Proving the ground-state spin of a ligand-centred triangle of ions of spin 1/2, 1 and 1, with an extra electron as the hopping varies

The cluster has seven orbitals and 10 electrons, with model parameters in eV:
- ion A: orbital d₁ at ε = 1; U = 4
- ions B and C: orbitals d₁ and d₂ at ε = −1.4; U = 4, J = 0.8
- ligand L: orbitals x and y at ε = −8; U = 4, J = 0.8
Each atom has Σ εᵢnᵢ + U Σ nᵢ↑nᵢ↓, plus Kanamori's (U − 5J/2)nᵢnⱼ − 2J Sᵢ·Sⱼ + J(c†ᵢ↑c†ᵢ↓cⱼ↓cⱼ↑ + h.c.) for each pair of its orbitals. The hopping −t Σσ (c†ᵢσ cⱼσ + h.c.) has t = 1.5 for A(d₁)–L(x); t = −0.75 for B(d₁)–L(x) and C(d₁)–L(x); t = 1.3 for B(d₁)–L(y); t = −1.3 for C(d₁)–L(y).

Let H(λ) be this Hamiltonian with every hopping multiplied by λ. E(S) is the finite model's lowest energy with 10 electrons and total spin S. Which spin is lowest at each point of 0.6 ≤ λ ≤ 2.4?

Lower bounds are rounded down, intervals where the spin is proved are rounded inwards, and those that contain a crossing outwards. Percentages come from the printed intervals.

Values on a grid prove nothing in between, but each E is a minimum of functions linear in λ, and so is concave. It therefore lies above the chord through any two lower bounds, between their points, and below the straight line ⟨H(λ)⟩ of any one trial state, whose slope is that state's hopping energy per unit λ. The lower bounds below come from verified Cholesky factorizations (the numbers of multiplets are 196 for S = 0, 210 for S = 1 and 35 for S = 2; 0.5 s in all), and the lines from the lowest state at each point, rounded upwards.

λ | E(0) ≥ | line above E(0) | E(1) ≥ | line above E(1) | E(2) ≥ | line above E(2)
0.6 | −12.8401 | −11.9729 − 1.4452λ | −12.8411 | −11.9688 − 1.4536λ | −12.8623 | −11.981 − 1.4687λ
0.8 | −13.1738 | −11.6646 − 1.8863λ | −13.1781 | −11.6471 − 1.9136λ | −13.1940 | −11.7245 − 1.8366λ
0.9 | −13.3729 | −11.4864 − 2.096λ | −13.3807 | −11.4554 − 2.1391λ | −13.3857 | −11.5898 − 1.9954λ
0.94 | −13.4584 | −11.4113 − 2.1777λ | −13.4681 | −11.3732 − 2.2284λ | −13.4668 | −11.5354 − 2.0544λ
1 | −13.5927 | −11.2948 − 2.2977λ | −13.6058 | −11.2444 − 2.3613λ | −13.5926 | −11.4539 − 2.1385λ
1.2 | −14.0906 | −10.8797 − 2.6756λ | −14.1214 | −10.7732 − 2.79λ | −14.0456 | −11.1858 − 2.3831λ
1.5 | −14.9702 | −10.2083 − 3.1745λ | −15.0470 | −10.0014 − 3.3637λ | −14.8050 | −10.8079 − 2.6646λ
1.7 | −15.6914 | −7.0273 − 5.0964λ | −15.7524 | −9.496 − 3.6801λ | −15.3528 | −10.578 − 2.8086λ
1.8 | −16.2080 | −6.7886 − 5.2329λ | −16.1274 | −9.2564 − 3.8171λ | −15.6369 | −10.4701 − 2.8703λ
2.4 | −19.5443 | −5.5364 − 5.8365λ | −18.6095 | −8.058 − 4.3963λ | −17.4469 | −9.9154 − 3.138λ

The lines above E(0) from λ = 1.8 and 2.4 meet at λ ≈ 2.07455, at a height of −17.6445. The nearest rival chord, under E(1), is at −17.2632 there and clears both ends too, so S = 0 on that whole interval. Between λ = 0.8 and 0.9, the chord under E(1) minus the line −11.7245 − 1.8366λ above E(2) goes from 0.01568 to −0.00326, which gives S = 2 from 0.8 up to 0.882. Between λ = 1.7 and 1.8, the chord under E(0) minus the line −9.496 − 3.6801λ above E(1) goes from 0.06077 to −0.08782, which gives S = 1 from 1.7 up to 1.740. Between λ = 1.8 and 1.7, the chord under E(1) minus the line −6.7886 − 5.2329λ above E(0) goes from 0.08042 to −0.06787, which gives S = 0 from 1.8 down to 1.746. The points were chosen one at a time, each near the middle of a long stretch that was still open. Using every interval's chords and the lines from its two ends, they decide this much:

point added | proved | share of the range left open
0.6 and 2.4 | S = 2 on (0.6, 0.609); S = 0 on (2.045, 2.4) | 80%
1 | S = 2 on (0.6, 0.647); S = 1 on (0.976, 1.006); S = 0 on (1.987, 2.4) | 73%
1.5 | S = 2 on (0.6, 0.647); S = 1 on (0.976, 1.033) and (1.374, 1.544); S = 0 on (1.903, 2.4) | 57%
1.8 | S = 2 on (0.6, 0.647); S = 1 on (0.976, 1.033) and (1.374, 1.6); S = 0 on (1.751, 2.4) | 46%
1.2 | S = 2 on (0.6, 0.647); S = 1 on (0.976, 1.6); S = 0 on (1.751, 2.4) | 27%
0.8 | S = 2 on (0.6, 0.851); S = 1 on (0.965, 1.6); S = 0 on (1.751, 2.4) | 15%
1.7 | S = 2 on (0.6, 0.851); S = 1 on (0.965, 1.74); S = 0 on (1.746, 2.4) | 6.7%
0.9 | S = 2 on (0.6, 0.919); S = 1 on (0.956, 1.74); S = 0 on (1.746, 2.4) | 2.4%
0.94 | S = 2 on (0.6, 0.928); S = 1 on (0.935, 1.74); S = 0 on (1.746, 2.4) | 0.72%

The quintet and the triplet cross somewhere in 0.928 ≤ λ ≤ 0.935. At λ = 0.94 their lines' slopes are −2.0544 and −2.2284, so raising λ favours the triplet. The triplet and the singlet cross somewhere in 1.740 ≤ λ ≤ 1.746. At λ = 1.7 their lines' slopes are −3.6801 and −5.0964, so raising λ favours the singlet.